Effective mass along ∇x from the ground state's density, in a tetragonal lattice with space group P4₃

In the infinite continuum, H = −∇² + (∇²√ρ)/√ρ has ground state √ρ, where

ρ = 1 − 0.3 C₁ + 0.4 C₂
C₁ = sin x sin z + sin y cos z
C₂ = sin(x + y) sin z − sin(x − y) cos z

The coordinates are the phases of the reciprocal basis vectors, in which ∇² = ∂x² + ∂y² + 0.75∂z². For small k along ∇x the lowest band is φ|k|². Bound φ = m/m*, which is also a mean-field condensate's superfluid fraction at this density.

Bounds and percentage ranges are rounded outwards (lower limits down, upper ones up). Percentages come from the printed numbers.

For periodic u, the state √ρ exp(iκ(x + u)) has energy κ²J, where J = ⟨ρ|∇(x + u)|²⟩ is a mean over the cell. The best u is exact to order κ², so φ = min J. Subdividing the cell proves 0.17 ≤ ρ ≤ 1.83, so φ ≥ 0.17. By Cauchy–Schwarz, any conserved current also gives a lower bound. A uniform one gives φ ≥ 1/⟨1/ρ⟩ ≥ 0.83, and straight streamlines (Leggett) the mean of each line's harmonic mean, φ ≥ 0.88. At fixed x, ρ averages to 1, so no u(x) improves on φ ≤ 1.

Any u has a residual r = ∇·ρ∇(x + u), and correcting it would lower J by exactly ⟨r (−∇·ρ∇)⁻¹ r⟩. Replacing ρ there by its extremes puts the minimum between J − R/0.17 and J − R/1.83, where R = ⟨r (−∇²)⁻¹ r⟩. These 25 waves are needed, with −∇²f = tf:

wave | t | mean square
f₁ = cos x sin z | 1.75 | 1/4
f₂ = cos(x + y) sin z | 2.75 | 1/4
f₃ = cos(x − y) cos z | 2.75 | 1/4
f₄ = sin x | 1 | 1/2
f₅ = sin y | 1 | 1/2
f₆ = sin 2x | 4 | 1/2
f₇ = sin x sin 2z | 4 | 1/4
f₈ = sin x cos 2z | 4 | 1/4
f₉ = sin y sin 2z | 4 | 1/4
f₁₀ = sin y cos 2z | 4 | 1/4
f₁₁ = sin(2x + y) | 5 | 1/2
f₁₂ = sin(x + y) sin 2z | 5 | 1/4
f₁₃ = sin(x − y) sin 2z | 5 | 1/4
f₁₄ = sin(x − 2y) | 5 | 1/2
f₁₅ = sin 2x sin 2z | 7 | 1/4
f₁₆ = sin 2x cos 2z | 7 | 1/4
f₁₇ = sin 2y sin 2z | 7 | 1/4
f₁₈ = sin(2x + 2y) | 8 | 1/2
f₁₉ = sin(2x + y) cos 2z | 8 | 1/4
f₂₀ = sin(2x − y) sin 2z | 8 | 1/4
f₂₁ = sin(2x − 2y) | 8 | 1/2
f₂₂ = sin(x + 2y) sin 2z | 8 | 1/4
f₂₃ = sin(x − 2y) cos 2z | 8 | 1/4
f₂₄ = sin(2x + 2y) cos 2z | 11 | 1/4
f₂₅ = sin(2x − 2y) cos 2z | 11 | 1/4

∇x·∇C₁ = f₁ and ∇x·∇C₂ = f₂ − f₃. So u = 0 has r = −0.3 f₁ + 0.4 f₂ − 0.4 f₃ and R = 0.3²×(1/4)/1.75 + 0.4²×(1/4)/2.75 + 0.4²×(1/4)/2.75 ≈ 0.04195, giving 0.753 ≤ φ ≤ 0.978, which gains nothing from below. Next vary u in f₁, f₂ and f₃.

−∇·(C₁∇f₁) = (1/2) f₆ + (5/8) f₁₂ − (5/8) f₁₃ − (7/8) f₁₆
−∇·(C₂∇f₁) = (3/8) f₉ − (3/8) f₁₀ + (1/2) f₁₁ − (7/8) f₁₉ − (7/8) f₂₀
−∇·(C₁∇f₂) = −(1/4) f₅ − (5/8) f₇ + (5/8) f₁₀ + (3/4) f₁₁ − (9/8) f₁₉ + (9/8) f₂₂
−∇·(C₂∇f₂) = −(7/8) f₁₅ + (7/8) f₁₇ + f₁₈ − (11/8) f₂₄
−∇·(C₁∇f₃) = (1/4) f₄ + (5/8) f₈ + (5/8) f₉ − (3/4) f₁₄ + (9/8) f₂₀ − (9/8) f₂₃
−∇·(C₂∇f₃) = (7/8) f₁₅ + (7/8) f₁₇ − f₂₁ − (11/8) f₂₅

With coefficients c₁, c₂ and c₃, J = 1 + 0.15 c₁ − 0.2 c₂ + 0.2 c₃ + 0.4375 c₁² + 0.6875 c₂² + 0.6875 c₃². Near its minimum, u = −0.17 f₁ + 0.15 f₂ − 0.15 f₃ has J ≈ 0.9581 and
r = −0.0025 f₁ − 0.0125 f₂ + 0.0125 f₃ − 0.01125 f₄ − 0.01125 f₅ − 0.0255 f₆ − 0.028125 f₇ − 0.028125 f₈ − 0.002625 f₉ + 0.002625 f₁₀ + 0.06775 f₁₁ − 0.031875 f₁₂ + 0.031875 f₁₃ + 0.03375 f₁₄ + 0.105 f₁₅ + 0.044625 f₁₆ − 0.06 f₁₈ − 0.110125 f₁₉ − 0.110125 f₂₀ − 0.06 f₂₁ + 0.050625 f₂₂ + 0.050625 f₂₃ + 0.0825 f₂₄ − 0.0825 f₂₅.
Then R ≈ 0.003154 (its largest parts being 15% from f₁₁, 12% from f₁₅ and 12% from f₁₉), so 0.939 ≤ φ ≤ 0.957. The best u has the symmetry of ∇x·∇ρ, and all such waves up to a cutoff give:

symmetrized waves in u | J ≤ | φ ≥ | φ ≤ | width/(1 − φ) | time
14 with t ≤ 2.75 | 0.958 | 0.940 | 0.957 | 37% | 1 ms
32 with t ≤ 5 | 0.958 | 0.944 | 0.956 | 26% | 1 ms
74 with t ≤ 9.75 | 0.9551 | 0.9513 | 0.9548 | 7.7% | 2 ms
168 with t ≤ 16.75 | 0.95439 | 0.95374 | 0.95433 | 1.3% | 4 ms
374 with t ≤ 28.75 | 0.954258 | 0.954159 | 0.954249 | 0.20% | 9 ms

So 1.047944 ≤ m*/m ≤ 1.048044. The table's percentages take 1 − φ as 0.045751. Second order in ρ − 1 gives 1 − 0.04195, which is provably too high, by 8.3% to 8.5% of 1 − φ. Along ∇z, φ lies in [0.9551, 0.9552], so that direction is lighter.

Changing the modulation gives:

ρ | second order | certified φ
1 − 0.15 C₁ + 0.2 C₂ | 0.9895 | [0.9893, 0.9894]
1 + 0.4 C₂ | 0.9709 | [0.9697, 0.9698]
1 − 0.3 C₁ | 0.9871 | [0.9868, 0.9869]